Entropy of ternary arrays with restricted plaquette sums

Each site of the infinite square lattice holds 0, 1 or 2, and every 2×2 block must sum to 1 or 3. All such arrays have weight 1. Bound κ = lim Z^(1/N), where Z sums these weights on a rectangle of N sites with free boundaries. The entropy per site is ln κ.

Bounds are rounded outwards (lower ones down, upper ones up), and the gaps between them come from the printed numbers.

Let λₙ and μₙ be the growth factors of Z per row on an open strip and on a cylinder, with rows of n sites. Building Z column by column instead uses a matrix S that is symmetric, because the weights are mirror symmetric. Rayleigh's principle for S, with half of a strip as trial vector, gives κ^(n−m) ≥ λₙ/λₘ for odd m < n, and tr Sⁿ gives κⁿ ≤ μₙ for even n (Calkin–Wilf).

Each growth factor is the top eigenvalue of a transfer matrix T. Rows equivalent under spatial symmetry form one class, as do those joined by a slash, which continue alike. Entry (i, j) sums the weights of all rows of class j that can follow one of class i. Rows that are forbidden, or that nothing can follow, are left out.

Strip of 1, on 0, 1, 2: T = [1 1 1; 1 1 1; 1 1 1], so λ₁ = 3.
Strip of 2, on 00, 01, 02/11, 12: T = [0 2 0 2; 1 0 3 0; 0 2 0 0; 1 0 0 0] has the characteristic factor x⁴ − 10x² + 12, so λ₂ ≈ 2.9335. Closing it changes nothing, so μ₂ = λ₂.
Strip of 3, on 000, 001, 002, 010/101, 011/102, 012, 020/111/202, 021/112, 121/212: T = [0 0 0 2 0 2 0 0 2; 0 1 0 0 2 0 0 2 0; 0 0 0 2 0 1 0 0 0; 1 0 2 0 0 0 3 0 0; 0 1 0 0 2 0 0 0 0; 1 0 1 0 0 0 0 0 0; 0 0 0 2 0 0 0 0 0; 0 1 0 0 0 0 0 0 0; 1 0 0 0 0 0 0 0 0] has the characteristic factor x⁶ − 17x⁴ + 42x² − 12, so λ₃ ≈ 3.7519.
Cylinder of 4, on 0000, 0001, 0002, 0011, 0012, 0101, 0102/0111, 0112, 0121, 0202/1111, 0212/1112, 1212: T = [0 0 0 0 0 2 0 0 4 0 0 2; 0 1 0 0 2 0 2 0 0 0 2 0; 0 0 0 0 0 2 0 0 1 0 0 0; 0 0 0 2 0 0 0 2 0 0 0 0; 0 1 0 0 1 0 0 0 0 0 0 0; 1 0 4 0 0 0 0 0 0 3 0 0; 0 1 0 0 0 0 2 0 0 0 0 0; 0 0 0 1 0 0 0 0 0 0 0 0; 1 0 1 0 0 0 0 0 0 0 0 0; 0 0 0 0 0 2 0 0 0 0 0 0; 0 1 0 0 0 0 0 0 0 0 0 0; 1 0 0 0 0 0 0 0 0 0 0 0] has the characteristic factor x⁶ − 23x⁴ + 78x² − 12, so μ₄ ≈ 4.3484.

Each eigenvalue lies between a Rayleigh quotient and the largest ratio (Tv)ᵢ/vᵢ of a positive vector (Collatz–Wielandt), and what follows uses those enclosures unrounded, or the exact values. The table takes the best m, and gives the least gap so far in ln κ over the entropy, Δ ≈ 0.28 per site.
n | m | κ ≥ | κ ≤ | gap/Δ | time
2 | 1 | 0.9778 | 1.7128 | 200% | <0.01 s
3 | 1 | 1.1183 | – | 152% | <0.01 s
4 | 3 | 1.2481 | 1.4441 | 52% | <0.01 s
5 | 3 | 1.2745 | – | 45% | <0.01 s
6 | 5 | 1.2799 | 1.3864 | 29% | 0.01 s
7 | 5 | 1.2956 | – | 24% | <0.01 s
8 | 5 | 1.2935 | 1.3636 | 18% | 0.06 s
9 | 7 | 1.3023 | – | 16% | 0.08 s
10 | 7 | 1.2988 | 1.3513 | 13% | 0.9 s
11 | 9 | 1.3042 | – | 13% | 2 s
12 | 7 | 1.3011 | 1.3433 | 11% | 15 s

Parity matters here: μ₃ = 0. The trial vector may also weight the states 0, 1, 2 along each side of the strip: (2, 0, 1) lifts √(λ₃/λ₁) from 1.1183 to 1.2781, and (2, 0, 1) lifts √(λ₅/λ₃) from 1.2745 to 1.3064.

Altogether 1.3064 ≤ κ ≤ 1.3433, so 0.267 ≤ ln κ ≤ 0.296. With activities exp(∓0.5) for state 2, μ₁₂ gives κ ≤ 1.2620 and κ ≤ 1.4433. By convexity, with κ ≥ 1.3064, its share ρ of the sites obeys 0.06 ≤ ρ ≤ 0.20.